Ising network of seven spins with a mode that stretches two bonds

With Pauli matrices X, Y, Z, and no cut-off on the quanta, whose energy is the unit,
H = h + a†a + gV(a + a†), g = 0.6,
h = 0.5(X₁ + X₂ + X₃ + X₄ + X₅ + X₆ + X₇) + 0.25(Z₁Z₂ + Z₂Z₃ + Z₂Z₅ + Z₂Z₆ + Z₂Z₇ + Z₃Z₄ + Z₃Z₅ + Z₄Z₅),
V = Z₁Z₂ + Z₃Z₄.
Enclose the lowest energy E.

Bounds are rounded outwards (lower ones down, upper ones up). Gaps come from the printed numbers.

h has the lowest level −3.722. With |A|² = A†A, dropping |a + gV|² leaves h − 0.36V² ≥ −4.631, where
V² = 2 + 2Z₁Z₂Z₃Z₄.
The bound ignores the commutators
C = [h, V] = −i(Y₁Z₂ + Z₁Y₂ + Y₃Z₄ + Z₃Y₄),
D = [V, C] = −2(X₁ + X₂ + X₃ + X₄),
C†C = 4 + 2(X₁X₂ + X₃X₄) + 2(Y₁Z₂Y₃Z₄ + Y₁Z₂Z₃Y₄ + Z₁Y₂Y₃Z₄ + Z₁Y₂Z₃Y₄).

Eigenstates have ⟨[H, Va]⟩ = ⟨(C − V)a − gV²⟩ = 0. Adding cg times this and its adjoint turns the square into |a + g(1 − c)V − gcC|², and leaves h − g²[(1 + c²)V² − c(1 − c)D + c²C†C]. Its lowest level, a lower bound on E for any c, is at least −4.463 at c = 0.1, −4.424 at 0.15, −4.415 at 0.2, −4.438 at 0.25 and −4.496 at 0.3 (near the best of eleven values tried, 60 ms in all). For c = 0.2 the operator is
h − 0.3744V² + 0.0576D − 0.0144C†C = −0.8064 + 0.3848(X₁ + X₂ + X₃ + X₄) + 0.5(X₅ + X₆ + X₇) − 0.0288(X₁X₂ + X₃X₄) + 0.25(Z₁Z₂ + Z₂Z₃ + Z₂Z₅ + Z₂Z₆ + Z₂Z₇ + Z₃Z₄ + Z₃Z₅ + Z₄Z₅) − 0.0288(Y₁Z₂Y₃Z₄ + Y₁Z₂Z₃Y₄ + Z₁Y₂Y₃Z₄ + Z₁Y₂Z₃Y₄) − 0.7488Z₁Z₂Z₃Z₄.

The adiabatic bound works with the coordinate q = (a + a†)/2 instead. The zero-point energy of an oscillator of frequency κ gives a†a ≥ (1 − κ²)q² − (1 − κ)/2, and what is left can be minimized at each q. The lowest level of h + 1.2qV is concave in q, so it lies above its chords, and its slope is at most 2.4 in size. At q = −1.4, −1.2, …, 1.4 it is at least −5.269, −4.875, −4.508, −4.183, −3.919, −3.739, −3.669, −3.723, −3.891, −4.151, −4.476, −4.846, −5.245, −5.665, −6.098. With κ = 0.2 the worst piece is −3.145 − 2.1q + 0.96q² − 0.4, at q ≈ 1.094, so E ≥ −4.694. A finer and wider grid gives −4.691 at κ = 0.2, and a coherent state at q = 1.05 gives E ≤ −4.245.

Ritz gives −4.030 with 1 quantum, −4.183 with 2, −4.295 with 4 and −4.310715 with 8. From below, E ≥ x if every 128×128 pivot Fₙ = h + n − x − (n + 1)g²VFₙ₊₁⁻¹V is positive, where a completed square shows Fₙ ≥ n/2 for large n. With that and Ritz at 20 quanta, E is in [−4.3107463, −4.3107462] (0.3 s). Relative to the shift from h's level (≈ 0.589) the gaps are 54% (square), 18% (commutator) and 65% (adiabatic).

uncertified means | h | V² | D | C†C
lowest level at c = 0 | −3.59 | 2.90 | 6.39 | 5.41
at c = 0.2 | −3.44 | 3.19 | 5.20 | 5.60
Ritz state, with ⟨a†a⟩ ≈ 0.90 | −3.27 | 3.28 | 4.32 | 6.88

As g varies, with the lower bounds on the left:
g | square | commutator (c) | adiabatic (κ) | E | coherent state
0.15 | −3.771 | −3.753 (0.2) | −3.819 (0.88) | [−3.743, −3.742] | −3.727
0.3 | −3.923 | −3.852 (0.2) | −3.979 (0.7) | [−3.812, −3.811] | −3.753
0.45 | −4.199 | −4.049 (0.2) | −4.239 (0.4) | [−3.967, −3.966] | −3.866
0.6 | −4.631 | −4.415 (0.2) | −4.691 (0.2) | [−4.311, −4.310] | −4.245
0.9 | −6.089 | −5.906 (0.1) | −6.314 (0.1) | [−5.847, −5.846] | −5.830
1.2 | −8.416 | −8.317 (0.05) | −8.768 (0.05) | [−8.283, −8.282] | −8.277